A Delsarte–Yudin test of the axes through a Reed–Solomon code of length 6 and dimension 2 over GF(11) as a ground state of 1/r⁴ on ℝP⁵⁹

N = 121 undirected axes in ℝ⁶⁰ act as classical particles. Two at an angle θ have the distance r = sin θ. The energy E sums 1/r⁴ over all 7260 pairs, and E₀ is its minimum. The candidate is the axes through the values of all polynomials of degree below 2 over GF(11) at 6 fixed points, with each symbol replaced by a vertex of a regular simplex in ℝ¹⁰ centred at 0 and the whole vector normalized.

Bounds are rounded outwards (lower ones down, upper ones up). Unlike other decimals, differences from a bound (also as percentages) use its printed value.

Words that differ in w places have the inner product 1 − (11/60)w. Any 2 symbols determine a word, so inclusion–exclusion counts its partners as 60 at w = 5, 60 at w = 6. For axes these inner products are squared.

With t = cos²θ, a pair has f(t) = 1/(1 − t)². The zonal polynomials of ℝP⁵⁹ are P₁ = (60t − 1)/59, P₂ = (3968t² − 372t + 3)/3599, P₃ = (95744t³ − 21120t² + 960t − 5)/75579, … Decimals are calculated from unrounded values, and then rounded.
t | partners n | f | P₁ | P₂ | P₃
1/144 | 60 | 20736/20449 | −7/708 | 197/1166076 | 9.0000×10⁻⁶
1/100 | 60 | 10000/9801 | −2/295 | −202/2249375 | 3.4186×10⁻⁵
So E/N = ½ Σ n f = 33696160/552123. The candidate's structure factors S_k = 1 + Σ n P_k are S₁ = 0, S₂ = 1.0047, S₃ = 1.0026, so it's a 1-design. Any configuration's S_k are sums of squares, and for h = Σ c_k P_k,
2E/N = 121c₀ − h(1) + Σ n (f − h) + Σ_(k≥1) c_k S_k.
A bound needs h ≤ f and c₁, c₂, … ≥ 0.

Interpolating f at its own 1/144, 1/144, 1/100, 1/100 gives Newton coefficients 20736/20449, 2.04225214, 3.09750488, 4.17386749, and h = 1.03601406 + 2.28676281 P₁ + 3.55410491 P₂ + 3.29479373 P₃. It proves E₀/N ≥ 57.593, and misses the candidate by (c₂S₂ + c₃S₃)/2 ≈ 3.44.

With S₁ = 0 the 120 partners have the mean t = 61/7200, so Jensen's inequality suggests a tangent nearby. At t = 1/118, f = 13924/13689 and f′ = 2.05172161, so the tangent is h = 1.03397496 + 2.01752625 P₁. The slack f − h = (13924/1601613)(t − 1/118)²(353 − 236t)/(1 − t)² is nonnegative on [0, 1). Hence E₀/N ≥ (121c₀ − h(1))/2 ≈ (121 × 1.03397496 − 13924/4563)/2, and
61.029734 ≤ E₀/N ≤ 61.030170.

These bounds differ by 0.000436, which is 0.039% of the 1.13 saved over random positions. Of the slack, 50.1% comes from t = 1/144 and 49.9% from t = 1/100.